An electron outside a charged metal sphere

The sphere has radius a = 60 and charge 2, and the electron has ℓ = 8. At height z, with the centrifugal term included, v = 0.25/z − 0.25/(z + 120) − 66/(z + 60)² + 2/(z + 60). In atomic units H = −½ d²/dz² + V on the continuum z > 0, with a hard wall at 0 and V = −v. Enclose E, the lowest level.

Bounds are rounded outwards (lower ones down, upper ones up). Gaps and percentages come from the printed numbers.

Near 0, v ≈ 0.25/z + 31/2400, and far out v ≈ 2/(z + 60) − 36/(z + 60)² + 108000/(z + 60)⁴.

The positive function ψ = z (z + 2)^(−0.00138) exp(−0.24931z) has
  Hψ/ψ = V − 0.03107773805 + 0.25/z − 0.0010340478/(z + 2) − 0.0006909522/(z + 2)².
Interval arithmetic shows that this exceeds −0.0449 everywhere, so by Barta's theorem E does too.
Some values, each from the unrounded v:
z | z·v | V | Hψ/ψ
0.2 | 0.253 | −1.26 | −0.0446
0.6 | 0.258 | −0.430 | −0.0445
2 | 0.276 | −0.138 | −0.0444
3 | 0.289 | −0.0964 | −0.0444
5 | 0.316 | −0.0631 | −0.0444
6 | 0.329 | −0.0548 | −0.0444
9 | 0.369 | −0.0410 | −0.0444
20 | 0.508 | −0.0254 | −0.0440
30 | 0.622 | −0.0207 | −0.0435

Temple's E ≥ ⟨H⟩ − variance/(ρ − ⟨H⟩) needs a floor ρ under all but one level. Counting nodes in a staircase below V gives ρ = −0.0208. The trial φ = z exp(−0.25z) has Hφ = z (−0.03125)exp(−0.25z) + (V + 0.25/z)φ, so ⟨H⟩ ≈ 0.031250 − 0.075628 = −0.044378, the first term being kinetic, with variance 3.44e-9. Subtracting 3.44e-9/0.0236 gives E ≥ −0.04438.

Lehmann's and Ritz's bounds from z (1 + (α − 0.25)z)exp(−αz), with a geometric sequence of α chosen afresh in each row. The moments (uncertified) are Ritz's, and the variance is that of the mixture with the highest Temple bound. Gaps are relative to the binding at the best upper bound.
functions | first α | ratio | ⟨z⟩ | ⟨v⟩ | variance | lower | upper | gap/binding | seconds, given the α
1 | 0.25 | – | 6.00 | 0.0756 | 3.4e-9 | −0.04437798 | −0.04437782 | 3.6e-6 | 0.01
2 | 0.24 | 1.3 | 6.00 | 0.0756 | 1.2e-10 | −0.0443778763 | −0.0443778739 | 5.4e-8 | 0.01

So −0.0443778763 ≤ E ≤ −0.0443778739. Half of the variance comes from z < 3.2 with one function, and from z < 16 with 2. Relative to the binding energy, the earlier lower bound falls short of the best upper one by 1.2% (Barta). The state is bound by about 1210 meV, 0.32 nm above the wall on average.

Some low levels:
level | lower | upper
1 | −0.044378 | −0.044377
2 | −0.020494 | −0.020493
3 | −0.014823 | −0.014822
4 | −0.011869 | −0.011868